A ring of 21 squares around 2/5 of a flux quantum

· · · A B ·
· C D E F ·
· G H ○ I J
K L M N O P
Q R S T U ·

A flux f = 2/5 threads the hole ○, and the lettered unit squares are field-free, with Neumann walls. Bound the lowest eigenvalue λ₁ of the continuum magnetic Laplacian.

Bounds, including those on the difference between two levels, are rounded outwards (lower ones down, upper ones up). Gaps and that difference come from the printed bounds.

For an upper bound, let ψ have constant modulus, and let its phase change only across the strips from the hole to the outside: AE, GH, IJ and NT of length 2. They add like resistors, to Σ1/length = 2, so λ₁ ≤ (4π/5)²/(21×2) ≤ 0.151.

From below, split ψ into its means on the squares and a remainder, which costs at least π². That gives 1/λ₁ ≤ 1/a + 1/π², where a is the lowest level of the squares' graph Laplacian, with the phase 4π/5 on MN and ST. Less 0.0443, that matrix has these Gaussian pivots:

square | neighbours | diagonal | pivot
A | B E | 1.9557 | 1.956
B | A F | 1.9557 | 1.444
C | D G | 1.9557 | 1.956
D | C E H | 2.9557 | 2.444
E | A D F | 2.9557 | 1.854
F | B E I | 2.9557 | 1.275
G | C H L | 2.9557 | 2.296
H | D G M | 2.9557 | 1.660
I | F J O | 2.9557 | 2.110
J | I P | 1.9557 | 1.482
K | L Q | 1.9557 | 1.956
L | G K M R | 3.9557 | 2.803
M | H L N S | 3.9557 | 2.676
N | M O T | 2.9557 | 2.582
O | I N P U | 3.9557 | 2.966
P | J O | 1.9557 | 0.692
Q | K R | 1.9557 | 1.324
R | L Q S | 2.9557 | 1.343
S | M R T | 2.9557 | 1.236
T | N S U | 2.9557 | 1.194
U | O T | 1.9557 | 0.00031

All 21 are positive, so a > 0.0443 and λ₁ ≥ 0.0441. On Crouzeix–Raviart triangles of diameter h:

h | edges | Liu's bound | linear Ritz | gap/Ritz | time
1 | 139 | 0.0487 | 0.0645 | 24% | 20 ms
1/2 | 530 | 0.0529 | 0.0594 | 11% | 40 ms
1/4 | 2068 | 0.0548 | 0.0574 | 4.5% | 80 ms
1/8 | 8168 | 0.0555 | 0.0566 | 1.9% | 0.4 s

Given Liu's bound on a higher level, Lehmann–Goerisch with quartic elements encloses two.

f | graph bound | given | λ₁ | λ₂ | strips' bound
1/12 | 0.00214 | λ₃ ≥ 0.407 | 0.002724 to 0.002725 | 0.2628 to 0.2629 | π²/1512 ≤ 0.00653
1/6 | 0.00854 | λ₃ ≥ 0.428 | 0.01078 to 0.01080 | 0.2366 to 0.2367 | π²/378 ≤ 0.0262
1/4 | 0.0187 | λ₃ ≥ 0.45 | 0.02382 to 0.02383 | 0.2046 to 0.2047 | π²/168 ≤ 0.0588
1/3 | 0.0322 | λ₃ ≥ 0.469 | 0.04095 to 0.04096 | 0.1721 to 0.1722 | 2π²/189 ≤ 0.105
2/5 | 0.0441 | λ₃ ≥ 0.479 | 0.05606 to 0.05607 | 0.1486 to 0.1487 | 8π²/525 ≤ 0.151
5/12 | 0.0468 | λ₃ ≥ 0.481 | 0.05966 to 0.05968 | 0.1436 to 0.1437 | 25π²/1512 ≤ 0.164
1/2 | 0.0548 | λ₃ ≥ 0.485 | 0.07029 to 0.07030 | 0.1296 to 0.1297 | π²/42 ≤ 0.235

At f = 1/2 they avoid crossing by 0.0593 to 0.0595, and the lower quartic state has these probabilities, in percent and uncertified:

  ·   ·   · 0.4 0.1   ·
  · 5.1 3.2 0.7 0.1   ·
  · 6.5 5.3   ○ 1.4 2.0
9.5 8.2 7.0 5.5 3.7 3.0
9.9 9.0 7.8 6.4 5.2   ·